Searching for the best lower bound from a fixed number of operators: three empty orbitals and three lone pairs of NaS⁺ at 2.99 Å

NaS⁺, with its nuclei 2.99 Å apart along z. We keep 6 electrons in 6 localized RHF/cc-pVDZ orbitals, and freeze the other 20. Filled in the mean field: 1 = s(S), 2 = pz(S), 3 = px(S). Empty: 4 = py(S), 5 = s(Na), 6 = pz(Na).

Let a_p and b_p remove an up and a down electron from orbital p, and E_pq = a_p†a_q + b_p†b_q. Then H = Σ h_pq E_pq + ½ Σ (pq|rs) (E_pq E_rs − δ_qr E_ps) is defined by these rounded integrals, with h_pq = h_qp and (pq|rs) = (qp|rs) = (rs|pq). Any others are set to zero. That can drop small repulsion integrals, apart from their mean field, which we add to h. With that and the rounding, this H is only a model of the active space. Energies are in millihartree.
h11 = −3286, h22 = −2700, h33 = −2713, h44 = −2723, h55 = −1020, h66 = −1184, h12 = −12, h15 = 73, h16 = 185, h25 = −148, h26 = −138, h56 = −265
(11|11) = 526, (11|22) = 470, (11|33) = 477, (11|44) = 480, (11|55) = 146, (11|66) = 195, (22|22) = 462, (22|33) = 416, (22|44) = 419, (22|55) = 149, (22|66) = 192, (33|33) = 475, (33|44) = 425, (33|55) = 142, (33|66) = 188, (44|44) = 482, (44|55) = 141, (44|66) = 187, (55|55) = 220, (55|66) = 170, (66|66) = 165
(12|12) = 103, (13|13) = 104, (14|14) = 104, (15|15) = 3, (16|16) = 11, (23|23) = 26, (24|24) = 26, (25|25) = 6, (26|26) = 12, (34|34) = 27, (36|36) = 5, (46|46) = 4, (56|56) = 28
(11|15) = −18, (11|16) = −47, (11|25) = 36, (11|26) = 35, (11|56) = 48, (22|12) = 6, (22|15) = −12, (22|16) = −33, (22|25) = 33, (22|26) = 30, (22|56) = 47, (33|12) = 4, (33|15) = −15, (33|16) = −37, (33|25) = 29, (33|26) = 27, (33|56) = 45, (44|12) = 8, (44|15) = −15, (44|16) = −37, (44|25) = 30, (44|26) = 28, (44|56) = 44, (55|12) = −19, (55|25) = −9, (55|26) = −10, (55|56) = −8, (66|12) = −20, (66|15) = −3, (66|16) = −5, (66|26) = −4, (66|56) = 11
(12|15) = 13, (12|16) = 13, (12|25) = 4, (12|26) = 3, (12|56) = −8, (13|23) = 3, (13|35) = −3, (13|36) = −5, (14|24) = 6, (14|45) = −4, (14|46) = −6, (15|16) = 5, (15|25) = −2, (15|26) = −3, (15|56) = −2, (16|25) = −6, (16|26) = −7, (16|56) = −3, (23|35) = 3, (23|36) = 2, (24|45) = 3, (24|46) = 3, (25|26) = 8, (25|56) = 2, (35|36) = 2, (45|46) = 2

E₀ is the lowest energy of this finite-basis H for 6 electrons with total spin 0. ⟨H⟩ is linear in the moments γ_pq = ⟨E_pq⟩ and Γ(pq|rs) = ⟨E_pq E_rs⟩ − δ_qr γ_ps, the spin-free one- and two-electron reduced density matrices (RDMs). As H is real, we can take the state to be real, with γ_pq = γ_qp and Γ(pq|rs) = Γ(rs|pq) = Γ(qp|sr). Minimizing ⟨H⟩ over all values of the moments that meet a chosen set of necessary conditions is a semidefinite program, and gives a lower bound (the variational 2-RDM method, or bootstrap).

Our operators are the excitations E_pq, the triplet excitations M_pq = √6 b_p†a_q, the singlet pairs S_pq = b_q a_p + b_p a_q, the triplet pairs T_pq = √6 a_q a_p, the hole pairs S† and T†, and c_p = √2 a_p and c†. The square roots only clear fractions. Averaging a state over all directions of its spin leaves γ and Γ unchanged, so we always do so, for trial states too. Then γ and Γ determine the averages of our operators' products. Normal ordering gives
⟨E_pq†E_rs⟩ = δ_pr γ_qs + Γ(qp|rs)
⟨M_pq†M_rs⟩ = 3δ_pr γ_qs − Γ(qp|rs) − 2Γ(qs|rp)
⟨S_pq†S_rs⟩ = Γ(pr|qs) + Γ(ps|qr)
For holes, add 2δ_pq w_rs + 2δ_rs w_pq − δ_ps w_rq − δ_rq w_ps to each Γ(pq|rs), where w = δ − γ.

The N-representability conditions that we impose are:
- Sum rules, two for the number of electrons and one for the total spin: Σ γ_pp = 6, Σ_r Γ(pq|rr) = 5γ_pq and Σ_r Γ(pr|rq) = −γ_pq.
- Box bounds: 0 ≤ γ_pp ≤ 2, 0 ≤ Γ(pp|qq) ≤ 4, and any other γ is within ±1 and Γ within ±2.
- ⟨A†A⟩ ≥ 0 for each single operator A above.
- The square O†O has ⟨O†O⟩ ≥ 0 for every real combination O of the operators in a chosen basis, so that their moment matrix ⟨A†B⟩ is positive semidefinite. It has a block for each type of operator, and the constant 1 counts as type E. Complete blocks give the P (S, T), Q (S†, T†) and G (E, M) conditions.

This H is small enough to diagonalize, so we do that first. To make a trial state, we take the main kets of the exact lowest state, and optimize and round their amplitudes. This trial state, which we don't normalize, gives an upper bound. In its kets, pq creates the singlet pair a_p†b_q† + a_q†b_p†, and pp creates a_p†b_p†.
ψ = 500|11 22 33⟩ − 321|11 22 44⟩ − 47|11 33 44⟩ − 14|22 33 44⟩ − 7|11 33 66⟩ − 5|11 33 56⟩ + 5|11 44 66⟩ − 4|11 33 55⟩ + 4|11 44 56⟩ + 4|12 33 44⟩ + 3|11 25 44⟩ + 3|11 26 44⟩ + 3|11 44 55⟩ − 3|12 33 66⟩ − 3|22 33 66⟩ − 2|11 26 33⟩ + 2|12 44 66⟩ + 2|22 44 66⟩ − |12 33 55⟩ − |12 33 56⟩ + |12 44 56⟩ + |16 25 33⟩ − |22 33 56⟩ + |22 44 56⟩
Its energy is U ≈ −10972.385, and its correlation energy, counted from its first ket, is 23. The orbitals hold 2.00, 1.99, 1.42, 0.59, 0.00 and 0.00 electrons. By the gap we mean U minus the lower bound, and by a gain or loss a rise or fall of the lower bound. We also solve with complete blocks beforehand, and use that bound and E₀ to judge our progress and decide when to stop.

We start with the operators that act only within orbitals {1, 4}, {2, 6} or {3, 5}:
Complete blocks: c, c†
Block E: 1, E11, E14, E22, E26, E33, E35, E41, E44, E53, E55, E62, E66
Block M: M11, M14, M22, M26, M33, M35, M41, M44, M53, M55, M62, M66
Block S: S11, S14, S22, S26, S33, S35, S44, S55, S66
Block S†: S11†, S14†, S22†, S26†, S33†, S35†, S44†, S55†, S66†
Block T: T14, T26, T35
Block T†: T14†, T26†, T35†
The bound is then −13080.

We may add 15 operators, and want the smallest gap. We first choose them greedily. At each step we look for single operators or small groups that would rule out the current minimizer, and shortlist them, mainly by cheap estimates that use ψ. We try each candidate by solving again, and keep the one that raises the bound most per operator. Those that we show or work through are picked afterwards: the winner, and a sample that favours large gains and violations. Choices are made before rounding, and ties or very near ties are broken arbitrarily. Gains, losses and computed bounds follow from the rounded gaps, so a very small gain or loss shows as zero. Moments, matrix entries, weights and other diagnostics are each rounded from unrounded values, so they can disagree in the last digits, or show as zero when small. Numbers are computed in floating point unless they are called proved. Proved bounds are rounded outwards, and the windows between them come from the printed numbers, as do percentages. By the minimizer we mean the optimal moments, taken near their analytic centre if they aren't unique.

In tables, O combines the new operators, and perhaps some already in the basis, so that its square has a negative average at the minimizer.

Steps 1 and 2, showing only what we keep:
step | gap | add | O | ⟨O†O⟩ | in ψ | gain
1 | 2108 | M56 | M11 − M56 | −12 | <0.1 | 494
2 | 1614 | M16 | M16 + 0.7 M11 − 0.7 M22 | −17 | <0.1 | 413

The dual solution is a certificate: it writes ⟨H⟩ as the bound plus nonnegative terms, such as weighted squares. A term's slack is its value in ψ, so the slacks add up to the gap and show where the bound, or ψ, falls short. In a tight certificate, an operator's square can therefore have a large weight only if the operator nearly annihilates ψ. A certificate's split into squares isn't unique, so squares that we quote in different places can come from different splits.

Step 3. The gap is 1201. We try 30 candidates, and show 10.
Terms with most slack, taking at most one from each block: 84(2 − Γ(25|55)) has 168; 71(2 + Γ(16|55)) has 142.
(a) The minimizer has Γ(12|55) = 2 (0.00 in ψ; coefficient −38 in ⟨H⟩, counting every term with this moment), γ22 = 1.99, γ55 = 0.00, Γ(12|21) = −1.99 and Γ(55|55) = 0.00. For O = E12 − E55,
⟨O†O⟩ = [γ22 + Γ(12|21)] + [γ55 + Γ(55|55)] − 2Γ(12|55) = 0.00 + 0.00 − 4.00 = −4.00, against less than 0.01 in ψ.
Adding E12 would constrain Γ(12|55), Γ(11|12), Γ(12|44), Γ(12|62) and Γ(12|33), whose box-bound terms have slack 88 + 24 + 20 + 12 + 4 = 148. It gains 156.
(b) The minimizer has Γ(15|65) = 2 (0.00 in ψ; coefficient −4 in ⟨H⟩) and Γ(12|65) = 2 (0.00 in ψ; coefficient −16 in ⟨H⟩). For A = M15, B = M26 and C = M56,
⟨A†A⟩ = 3γ55 − 2Γ(11|55) − Γ(15|51) = 0
⟨A†B⟩ = −2Γ(12|65) − Γ(15|62) = −6, ⟨B†B⟩ = 3γ66 − 2Γ(22|66) − Γ(26|62) = 0.01
⟨A†C⟩ = −3Γ(15|65) = −6, ⟨B†C⟩ = −2Γ(25|66) − Γ(26|65) = −0.01, ⟨C†C⟩ = 3γ66 − 2Γ(55|66) − Γ(56|65) = 0.01
So O = A + 0.7B + 0.7C has ⟨O†O⟩ = −17, against less than 0.1 in ψ.
Adding M15 would constrain Γ(15|55), Γ(12|65), Γ(12|25), Γ(16|65) and 7 more, whose box-bound terms have slack 72 + 32 + 28 + 24 + 78 = 234. It gains 229.
(c) The minimizer has Γ(11|12) = 2 (0.00 in ψ; coefficient 0 in ⟨H⟩), γ11 = 2.00, Γ(11|11) = 2.00 and Γ(11|22) = 3.97. For O = M11 + M21,
⟨O†O⟩ = [3γ11 − 3Γ(11|11)] + [3γ11 − 2Γ(11|22) − Γ(12|21)] − 6Γ(11|12) = 0.00 + 0.05 − 12.00 = −11.95, against less than 0.1 in ψ.
Adding M21 would constrain Γ(12|55), Γ(12|56), Γ(11|12), Γ(16|52) and 6 more, whose box-bound terms have slack 88 + 32 + 24 + 24 + 74 = 242. It gains 131.
Gains from other candidates: E25 → 277; M12 → 114; M25 → 359; S15 → 176; S12† and S25† → 266; S15† → 169; S15†, S16† and S25† → 482.
We keep M25, which moves an electron from s(Na) to pz(S) and flips its spin. Since M25 takes an electron from the nearly empty s(Na), it nearly annihilates ψ, and its square averages to only 0.0012 there. The new certificate has M25 in the square of M25 + 0.35 M55 − 0.2 M66 − 0.12 M11 + …, with weight 40, and its cross terms with M25 supply 20 of the coefficient 26 of Γ(12|51) in ⟨H⟩.

Step 4. The gap is 842. We try 30 candidates, and show 10.
Slack in each block or other part of the certificate, leaving out any that rounds to zero: box bounds 840, M 2.
Terms with most slack: 71(2 + Γ(16|55)) has 142; 44(2 − Γ(12|55)) has 88; 36(2 + Γ(15|55)) has 72.
The off-diagonal moments that lower the minimizer's energy most, relative to ψ, are Γ(11|56) = −2 (0.00 in ψ; coefficient 96 in ⟨H⟩), Γ(11|25) = −2 (−0.01 in ψ; coefficient 72 in ⟨H⟩) and Γ(16|33) = 1.88 (0.00 in ψ; coefficient −74 in ⟨H⟩).
The minimizer has Γ(11|12) = 2 (0.00 in ψ; coefficient 0 in ⟨H⟩), γ11 = 2.00, Γ(11|11) = 2.00, Γ(11|22) = 3.92 and Γ(12|21) = −1.96. For O = M11 + M21,
⟨O†O⟩ = [3γ11 − 3Γ(11|11)] + [3γ11 − 2Γ(11|22) − Γ(12|21)] − 6Γ(11|12) = 0.00 + 0.12 − 12.00 = −11.88, against less than 0.1 in ψ.
Adding M21 would constrain Γ(12|55), Γ(12|25), Γ(11|12), Γ(15|52) and 7 more, whose box-bound terms have slack 88 + 28 + 24 + 20 + 74 = 234. It gains 118.
Other candidates:
add | O | ⟨O†O⟩ | in ψ | gain
E12 | E12 + E26 | −4.0 | <0.01 | 155
E21 | E21 − E55 | −4.0 | 0.01 | 152
E24 | E14 + E24 | −4.0 | 0.02 | 29
M12 | M12 + 0.7 M55 + 0.7 M56 | −17 | <0.1 | 129
M15 | M15 + 0.7 M26 + 0.7 M56 | −17 | <0.1 | 312
M24, M45 | M14 − M24 + M45 | −36 | <0.1 | 86
S12, S15, S25 | S25 + 0.9 S44 − 0.8 S15 + 0.6 S12 | −26 | 1.7 | 334
S15, S16, S25 | S25 + 0.9 S44 − 0.8 S15 − 0.8 S16 | −32 | 1.0 | 347
S15†, S16†, S25† | S25† + 0.9 S33† − 0.8 S15† − 0.8 S16† | −32 | 1.0 | 342
We keep M15, which moves an electron from s(Na) to s(S) and flips its spin. Since M15 takes an electron from the nearly empty s(Na), it nearly annihilates ψ, and its square averages to only 0.0001 there. The new certificate has M15 in the square of M15 + 0.13 M25 − 0.08 M55 + 0.04 M62 + …, with weight 79, and its cross terms with M15 supply all of the coefficient −12 of Γ(16|25) in ⟨H⟩.

Steps 5 to 15, showing only what we keep:
step | gap | add | O | ⟨O†O⟩ | in ψ | gain
5 | 530 | M65 | M16 + M65 | −12 | <0.1 | 155
6 | 375 | M21 | M11 + M21 | −12 | <0.1 | 153
7 | 222.3 | S16† | S16† − 0.9 S33† | −6.7 | 0.94 | 44.5
8 | 177.8 | S15† | S15† + S22† | −7.8 | 0.03 | 44.4
9 | 133.4 | S12† | S12† + 0.9 S33† | −6.7 | 1.0 | 47.6
10 | 85.8 | S56 | S56 + 0.9 S44 | −6.7 | 1.0 | 37.6
11 | 48.2 | S25 | S25 + 0.9 S44 | −6.5 | 1.0 | 24.0
12 | 24.18 | E12 | E12 + 0.8 E44 | −2.7 | 0.76 | 10.28
13 | 13.90 | E56 | E56 − 0.8 E44 | −2.6 | 0.76 | 4.04
14 | 9.86 | E25 | E25 + 0.8 E44 | −2.6 | 0.74 | 4.00
15 | 5.86 | E16 | E16 + 0.8 E44 | −2.6 | 0.76 | 2.18

With 15 operators added, the bound is −10976.07 and the gap is 3.68.

Later choices can make earlier ones redundant, so we next try swaps. We take out each of the added operators in turn, try up to 20 likely others in its place, and list the best of them. For up to seven rounds we make the best swap, unless it gains very little. After the first round, a table may show only the best swap and a random sample of the others.

Swap 1. The gap is 3.68.
Terms with most slack: 1.0(2 − Γ(15|33)) has 2.0; the square of M15 − 0.22 M11 + 0.18 M16 − 0.13 M26 + … with weight 76 has 0.5.
take out | gap without it | put in | gap then
E12 | 14.08 | M24 | 4.02
E16 | 5.86 | E15 | 3.82
E25 | 7.74 | T23† | 3.82
E56 | 7.72 | E36 | 3.72
M15 | 75.1 | M51 | 23.20
M16 | 7.98 | E64 | 4.02
M21 | 19.50 | M12 | 7.08
M25 | 5.87 | E15 | 1.833
M56 | 3.90 | E15 | 1.730
M65 | 3.81 | E15 | 1.751
S25 | 27.63 | S25† | 3.61
S56 | 40.1 | S56† | 4.42
S12† | 47.6 | S12 | 8.51
S15† | 31.7 | S15 | 3.58
S16† | 47.7 | S16 | 3.69
Without M56, the minimizer has Γ(15|44) = −1.96 (0.00 in ψ; coefficient −30 in ⟨H⟩), γ44 = 0.50, γ55 = 0.00, Γ(15|51) = 0.00 and Γ(44|44) = 0.42. For O = E15 + 0.8 E44,
⟨O†O⟩ = [γ55 + Γ(15|51)] + 0.64[γ44 + Γ(44|44)] + 1.6Γ(15|44) = 0.00 + 0.59 − 3.14 = −2.55, against 0.76 in ψ.
We swap M56 for E15.

Swap 2. The gap is 1.730.
Slack by part: single operators 0.03, E 0.40, M 0.67, S 0.24, S† 0.39.
Terms with most slack: the square of M15 + 0.32 M16 − 0.29 M25 − 0.13 M26 + … with weight 69 has 0.48; the square of E12 + 0.94 E44 + 0.9 E33 − 4.01 + … with weight 67 has 0.26; the square of S11† + 0.32 S12† + 0.22 S22† − 0.18 S16† + … with weight 62 has 0.22.
take out | gap without it | put in | gap then
E12 | 12.16 | S24† | 2.048
E16 | 3.92 | S46† | 1.957
E56 | 5.82 | E65 | 1.812
M21 | 15.38 | M12 | 3.16
M65 | 1.853 | S12 | 1.287
Without M65, the minimizer has Γ(16|25) = 0.10 (0.01 in ψ; coefficient −12 in ⟨H⟩) and Γ(15|25) = 0.037 (0.003 in ψ; coefficient −4 in ⟨H⟩). For A = S56, B = S55, C = S12 and D = S22,
⟨A†A⟩ = Γ(55|66) + Γ(56|65) = 0.0018
⟨A†B⟩ = 2Γ(55|56) = 0.0014, ⟨B†B⟩ = 2Γ(55|55) = 0.0012
⟨A†C⟩ = Γ(15|26) + Γ(16|25) = 0.089, ⟨B†C⟩ = 2Γ(15|25) = 0.074, ⟨C†C⟩ = Γ(11|22) + Γ(12|21) = 1.96
⟨A†D⟩ = 2Γ(25|26) = −0.07, ⟨B†D⟩ = 2Γ(25|25) = −0.07, ⟨C†D⟩ = 2Γ(12|22) = 0.00, ⟨D†D⟩ = 2Γ(22|22) = 3.92
So O = A + 0.9B − 0.1C + 0.03D has ⟨O†O⟩ = −0.011, against 0.017 in ψ.
We swap M65 for S12.

Swap 3. The gap is 1.287.
Slack by part: single operators 0.02, E 0.38, M 0.29, S 0.18, S† 0.42.
Terms with most slack: the square of S11† + 0.59 S12† + 0.24 S22† − 0.15 S16† + … with weight 45 has 0.24; the square of E12 + 0.79 E15 + 0.49 E44 − 1.76 + … with weight 44 has 0.20.
take out | gap without it | put in | gap then
E25 | 5.37 | T23† | 1.487
M15 | 7.34 | S45† | 3.38
M21 | 14.78 | M12 | 2.597
M25 | 1.450 | M12 | 1.029
S12 | 1.853 | E52 | 1.445
S16† | 45.3 | S16 | 1.298
Without M25, the minimizer has Γ(14|42) = −0.092 (0.00 in ψ; coefficient 12 in ⟨H⟩), γ11 = 2.00, γ22 = 1.955, γ44 = 0.52, Γ(11|22) = 3.906, Γ(12|12) = 0.011, Γ(12|21) = −1.95, Γ(12|44) = −0.04 and Γ(44|44) = 0.39. For O = M12 − 0.7 M44 + 0.6 M21,
⟨O†O⟩ = [3γ22 − 2Γ(11|22) − Γ(12|21)] + 0.49[3γ44 − 3Γ(44|44)] + 0.36[3γ11 − 2Γ(11|22) − Γ(12|21)] + 2.24[Γ(12|44) + 2Γ(14|42)] − 3.6Γ(12|12) = 0.00 + 0.19 + 0.05 − 0.50 − 0.04 = −0.30, against 0.004 in ψ.
We swap M25 for M12.

Swap 4. The gap is 1.029.
take out | gap without it | put in | gap then
E12 | 10.94 | T24† | 0.959
M12 | 1.450 | S24† | 1.104
S12 | 1.678 | E52 | 1.254
S25 | 24.98 | S25† | 0.958
S15† | 72.8 | S15 | 0.796
S16† | 45.0 | S16 | 1.006
Without S15†, the minimizer has Γ(16|56) = 2 (0.00 in ψ; coefficient −6 in ⟨H⟩), Γ(11|55) = 0.00, Γ(15|51) = 0.00 and Γ(66|66) = 0.00. For O = S15 − S66,
⟨O†O⟩ = [Γ(11|55) + Γ(15|51)] + 2Γ(66|66) − 4Γ(16|56) = 0.00 + 0.00 − 8.00 = −8.00, against less than 0.01 in ψ.
We swap S15† for S15.

Swap 5. The gap is 0.796.
Terms with most slack: the square of E12 + 0.56 E15 − 0.41 E66 + 1.33 + … with weight 42 has 0.17; the square of S56 + 0.21 S66 + 0.13 S55 − 0.12 S26 + … with weight 248 has 0.16.
take out | gap without it | put in | gap then
E25 | 13.14 | M25 | 4.80
M21 | 2.789 | S25† | 0.774
S12 | 1.535 | E52 | 1.009
S15 | 72.8 | S15† | 1.029
S12† | 6.00 | M42 | 3.94
Without M21, the minimizer has Γ(12|15) = −0.12 (0.00 in ψ; coefficient 26 in ⟨H⟩), γ11 = 1.997, γ22 = 1.97, γ55 = 0.01, Γ(11|11) = 2.00, Γ(22|55) = 0.01 and Γ(25|52) = 0.01. For O = S11† + 0.9 S25†,
⟨O†O⟩ = [4 − 4γ11 + 2Γ(11|11)] + 0.81[2 − γ22 − γ55 + Γ(22|55) + Γ(25|52)] + 3.6Γ(12|15) = 0.01 + 0.03 − 0.43 = −0.39, against 0.013 in ψ.
We swap M21 for S25†.

Swap 6. The gap is 0.774.
take out | gap without it | put in | gap then
E16 | 11.23 | E65 | 2.816
E25 | 13.08 | M25 | 4.81
E56 | 4.98 | E65 | 0.946
S25 | 0.892 | E52 | 0.670
S12† | 6.02 | M42 | 3.97
Without S25, the minimizer has Γ(16|25) = 0.08 (0.01 in ψ; coefficient −12 in ⟨H⟩). For A = E16 and B = E52,
⟨A†A⟩ = γ66 + Γ(16|61) = 0.0007
⟨A†B⟩ = Γ(16|25) = 0.079, ⟨B†B⟩ = γ22 + Γ(25|52) = 1.98
So O = A − 0.04B has ⟨O†O⟩ = −0.0025, against 0.0026 in ψ.
We swap S25 for E52.

Swap 7. The gap is 0.670.
Slack by part: single operators 0.01, E 0.31, M 0.11, S 0.16, S† 0.08.
take out | gap without it | put in | gap then
E12 | 11.07 | S24† | 1.076
E15 | 2.836 | M54 | 0.851
E16 | 11.28 | E65 | 2.889
E25 | 30.5 | M25 | 3.20
E52 | 0.892 | E61 | 0.725
E56 | 4.87 | E65 | 0.781
M12 | 12.89 | S24† | 0.766
M15 | 4.72 | E54 | 0.751
M16 | 4.70 | E64 | 0.733
S12 | 1.216 | S56† | 0.914
S15 | 72.6 | S15† | 0.853
S56 | 37.4 | S56† | 1.702
S12† | 5.93 | M42 | 4.01
S16† | 44.7 | S16 | 0.741
S25† | 76.6 | S25 | 2.421
These swaps would gain very little, if anything, so we stop.

A greedy search favours the blocks that it has already opened. So for each block that lacks more than 6 operators at the start, we also try filling it first, and using the others only once it stops gaining. In both stages we undo any last steps that gain little per operator. These are the operators picked, with the gap after each:
Block E first: E56 → 1708; E16 → 1308; E25 → 914; E21 → 585; E15 → 338; E12 → 246.0; E61 → 190.7; E24 → 161.2; E45 → 129.7; E64 → 98.5; E13 and E36 → 59.0; E51 → 39.4; E32 → 20.99; E46 → 13.75.
Block M first: M56 → 1614; M16 → 1201; M25 → 842; M15 → 530; M65 → 375; M21 → 222.3; M51 → 191.6; M24 → 165.0; M45 → 135.1; M46 → 105.2; M12 → 83.5; M13 and M36 → 42.7; M32 → 18.96; M64 → 10.92.
Block S first: S56 → 1652; S16 → 1341; S25 → 1058; S15 → 771; S12 → 556; M16 → 378; M56 → 210.5; M12 → 91.0; M15 → 57.4; M25 → 30.7; M24 → 20.04; M54 → 14.70; S12† → 10.31; M64 → 6.07; M21 → 3.80.
Block S† first: S16† → 1808; S56† → 1539; S25† → 1298; S15† → 1043; S12† → 805; S24† → 797; S36† → 793; S45† and S46† → 725; S13† → 691; S23† → 663; E16 → 451; E56 → 253.2; E25 → 132.0; E15 → 7.35.
Block T first: we find no operator or small group in it that is worth adding.
Block T† first: we find no operator or small group in it that is worth adding.
We also try a beam search, with a tighter shortlist. It extends each basis by only its most promising candidates, and keeps the best four such bases of each size, counting those with equal gaps as one. It picks these, with the gap after each: S56 → 1652; E16 → 1253; E25 → 902; E21 → 604; E15 → 365; S15 → 266.1; S12 → 169.6; S16 → 104.8; S25 → 38.4; M12 → 23.53; M15 → 15.56; S12† → 9.89; E56 → 5.70; M16 → 1.628; E12 → 0.810.

We can also work downwards, by completing blocks and then repeatedly dropping the new operators that the certificate needs least, until few enough are left:
blocks completed | new operators | gap with them all | left after pruning | gap
E | 24 | 1.952 | E12, E15, E16, E21, E25, E31, E32, E36, E42, E51, E52, E54, E56, E61, E65 | 86.8
M | 24 | 1.659 | M12, M15, M16, M21, M25, M31, M32, M36, M42, M45, M46, M52, M56, M61, M65 | 73.9
all | 96 | 0.116 | E12, E16, E25, M12, M15, M25, M65, S16, S25, S56, S12†, T25, T56, T13†, T36† | 57.6

The best choice that we kept is E12, E15, E16, E25, E52, E56, M12, M15, M16, S12, S15, S56, S12†, S16† and S25†, with a gap of 0.670 against the greedy 3.68. It has 9 operators in common with the greedy choice.

Completing every block, which gives all of P, Q and G, would leave a gap of 0.116. Adding the T1 and T2 conditions as well, ⟨O†O + OO†⟩ ≥ 0 for every cubic O, would leave 0.032.

The sum-of-squares certificate for the conditions that we chose, rounded to rational numbers and verified in exact arithmetic, proves E₀ ≥ −10973.056. These are some of its main squares:
weight | operator | slack
194 | S11† + 0.18 S12† + 0.13 S33† + 0.13 S44† + … | 0.04
109 | E16 − 0.38 E22 − 0.37 E33 + 2.11 + … | 0.07
69 | E44 + 0.99 E33 + 0.92 E22 − 5.65 + … | 0.03
14 | S12† − 0.23 S33† − 0.12 S44† + 0.1 S22† + … | 0.01
12 | S22† − 0.3 S16† + 0.29 S33† + 0.28 S44† + … | 0.02
3.0 | S33† + 0.6 S44† + 0.41 S16† − 0.13 S26† + … | 0.02
The sum E33 + E44 counts the electrons in px(S) and py(S) together, and that number fluctuates much less than its parts: its variance is 0.027 in ψ, against 0.83 for E44 alone.
To see why S33† and S44† go together, note that S33†|11 22 44⟩ = S44†|11 22 33⟩. These kets have amplitudes −321 and 500 in ψ, so they cancel in S33† + 0.64 S44†. Its square averages to less than 0.001 in ψ, against 1.2 for S33† alone.

With the trial state, we have proved −10973.056 ≤ E₀ ≤ −10972.384, a window of 0.672, or 2.9% of ψ's correlation energy. Our earlier diagonalization gave E₀ ≈ −10972.417, so the lower bound is off by 0.639 and the upper by 0.033.